Second-order bounds on the S–As midpoint density in triplet HSAs

HSAs lies in the yz plane, with z pointing from S to As and H on the +y side. It has S–H = 1.36 Å, S–As = 2.24 Å and ∠HSAs = 96°. Ĥ is the Coulomb Hamiltonian of 12 electrons (38 more are frozen) in 9 orbitals: 15a′² 16a′² 17a′² 18a′² 6a″² 19a′¹ 7a″¹ of Hartree–Fock (ROHF) in cc-pVDZ, and the 2 virtual combinations closest to the STO-3G space. Its rounded integrals define a finite-basis problem, not the continuum one. Energies are in Eh, with totals counted from E(ROHF) = −2632.287 Eh. The spin-averaged Fock levels are 15a′ −0.977 (72% on S), 16a′ −0.715 (75% on As), 17a′ −0.538 (61% on S), 18a′ −0.418 (56% on S), 6a″ −0.400 (93% on S), 19a′ −0.161 (98% on As), 7a″ −0.143 (93% on As), 20a′ 0.228 (59% on As) and 21a′ 0.397. Percentages are uncertified weights of orbitals on atoms and, below, of vectors in excitations i → a of the ROHF determinant (only the largest are listed).

ψ is the lowest of 1722 ³A″ states (in Cs), and A is the S–As midpoint density, the density of all electrons halfway between those nuclei (in a₀⁻³). Operators are projected on these states. Enclose ⟨A⟩ in ψ with a width quadratic in the error of the trial states φ: configuration interaction truncated by excitation rank. A sharp floor under the second level may be used. Bounds are rounded outwards. Widths are taken from the printed bounds; other table entries, intermediate steps and diagnostics use unrounded values.

As exceptions, shares of the width and ratios quoted in the text come from the printed numbers. The bound s on the sine of φ's angle to ψ is rounded up.

The one-electron matrix of A has the rounded eigenvalues 0 (×8), 0.0566, and the frozen electrons add 0.0021. Filling the unrounded ones from either end with 7 up spins and 5 down spins gives A₋ = 0.002 ≤ A ≤ A₊ = 0.116. The second ³A″ level (90% 18a′ → 19a′), rounded down, is β = 0.114. A verified Cholesky factorization of Ĥ − β plus a rank-one term proves that only ψ lies below it (this step needs the whole matrix, and is not timed below). Let E and a be the means in φ, r = (Ĥ − E)φ, σ = ‖r‖ and f = (A − a)φ. By Temple and Eckart, the sine of φ's angle to ψ is at most s = σ/√(σ² + (β − E)²).

For x ⊥ φ, subtracting [Ĥ, |x⟩⟨φ| − |φ⟩⟨x|] from A leaves ⟨A⟩ unchanged since ψ is an eigenstate (the hypervirial theorem). In φ, the mean becomes a′ = a − 2⟨r, x⟩ and the spread ρ = ‖f − Kx‖, where K is Ĥ − E projected off φ. Splitting ψ along and across φ then puts ⟨A⟩ between a′ ∓ 2sρ + s²(A∓ − a′ ∓ 2σ‖x‖), and solving Kx ≈ f removes the term linear in s.

CISDTQ has E = −0.0403 and σ = 0.005043, so s = 0.005043/√(0.005043² + 0.1543²) ≈ 0.0327. It has a = 0.110464, ‖f‖ = 0.01657 and ⟨r, f⟩ = 4.07×10⁻⁷. On f, K has mean 0.85777 and root mean square 0.92661, so the best multiple is x = (0.85777/0.92661²) f = 0.999 f, with ρ = 0.01657×√(1 − (0.85777/0.92661)²) ≈ 0.00627. With x minimizing ρ among m vectors f, Kf, …:
m | ms | ρ | ‖x‖ | a′ | 2sρ | lower | upper
0 | – | 0.0166 | 0 | 0.110464 | 0.00108 | 0.1092 | 0.1116
1 | 6 | 0.00627 | 0.0166 | 0.110463 | 0.000409 | 0.10993 | 0.11088
2 | 11 | 0.00317 | 0.0213 | 0.110460 | 0.000207 | 0.11013 | 0.11068
4 | 17 | 0.00147 | 0.0245 | 0.110460 | 9.62×10⁻⁵ | 0.11024 | 0.11057
8 | 25 | 0.000405 | 0.0270 | 0.110461 | 2.65×10⁻⁵ | 0.11031 | 0.11050
16 | 36 | 8.97×10⁻⁶ | 0.0276 | 0.110461 | 5.86×10⁻⁷ | 0.11034 | 0.11047

At m = 16 the bounds are 0.110461 − 5.86×10⁻⁷ − 0.00107×(0.1085 + 0.00028) and 0.110461 + 5.86×10⁻⁷ + 0.00107×(0.0055 + 0.00028). The two terms in ρ are then 0.90% of the width, against 90% at m = 0. The last x is 40% 18a′ → 20a′, 16% 6a″ → 7a″ and 8.9% 16a′ → 20a′, and its largest contributions to a′ − a are −8.6×10⁻⁷ (17a′² 18a′² 6a″ → 7a″ 20a′² 21a′²), −3.6×10⁻⁷ (16a′ 17a′² 18a′ 6a″ → 7a″ 20a′² 21a′²) and −2.9×10⁻⁷ (16a′ 17a′ 18a′² 6a″ → 7a″ 20a′² 21a′²).

Diagonalization gives 0.1104604, from which these errors are counted. Each row uses the first m within 15% of its best width (before clipping to A's range), and the last column divides its width by 0.00145, the distance from ROHF's 0.11191 to the uncertified true 0.11046 (A₋ or A₊ marks a bound no better than that):
φ | dimension | σ | s | error of a | of the last a′ | width at m = 0 | m used | lower | upper | relative width
ROHF | 1 | 0.216 | 0.885 | 0.0014 | 0.0016 | 0.11 | 1 | 0.01 | A₊ | 73
CIS | 32 | 0.213 | 0.879 | 0.0013 | 0.0014 | 0.11 | 1 | 0.01 | A₊ | 73
CISD | 250 | 0.0481 | 0.300 | 0.00020 | 4.5×10⁻⁵ | 0.025 | 8 | 0.100 | 0.112 | 8.3
CISDT | 824 | 0.0377 | 0.239 | 7.0×10⁻⁵ | 1.9×10⁻⁵ | 0.020 | 8 | 0.1040 | 0.1112 | 5.0
CISDTQ | 1449 | 0.00504 | 0.0327 | 3.1×10⁻⁶ | 2.4×10⁻⁷ | 0.0024 | 16 | 0.11034 | 0.11047 | 0.090
CISDTQ5 | 1698 | 0.000408 | 0.00265 | <10⁻⁸ | <10⁻⁸ | 0.00018 | 16 | 0.1104596 | 0.1104606 | 0.00069

From CIS to CISDTQ5, s falls 330-fold, the plain width 610-fold and the corrected one 110000-fold. The ROHF value, 0.11190885, is first excluded by CISDT, and CISDTQ5 proves that correlation in this space lowers ⟨A⟩ by 0.0014482 to 0.0014493 a₀⁻³. Of the uncertified shift, −0.00145, changes of occupation (chiefly 17a′ −0.022, 18a′ −0.031, 6a″ −0.011, 20a′ +0.040 and 21a′ +0.027) supply −0.00096. The other −0.00049 is off-diagonal, A_pq times the density matrix, with its largest terms from 15a′–18a′ (2×0.0201×(−0.00653) ≈ −0.00026), 16a′–18a′ (2×0.0168×(−0.00525) ≈ −0.00018) and 16a′–20a′ (2×0.00429×0.00891 ≈ 7.6×10⁻⁵).

Changing ∠HSAs from 96°, with new orbitals, CISDTQ5 gives:
∠HSAs | ROHF | range | s | m | ρ | a′ | lower | upper
90° | 0.1118 | [0.002, 0.116] | 0.0025 | 16 | 8.9×10⁻⁶ | 0.1103655 | 0.1103648 | 0.1103656
120° | 0.1074 | [0.002, 0.114] | 0.0038 | 32 | 1.3×10⁻⁸ | 0.1061184 | 0.1061169 | 0.1061185
140° | 0.099 | [0.002, 0.112] | 0.0051 | 32 | 7.1×10⁻⁸ | 0.0980219 | 0.0980194 | 0.0980223
160° | 0.0887 | [0.002, 0.11] | 0.0086 | 32 | 2.4×10⁻⁷ | 0.0883740 | 0.0883677 | 0.0883757

So ⟨A⟩ is higher at 96° than at any other value shown.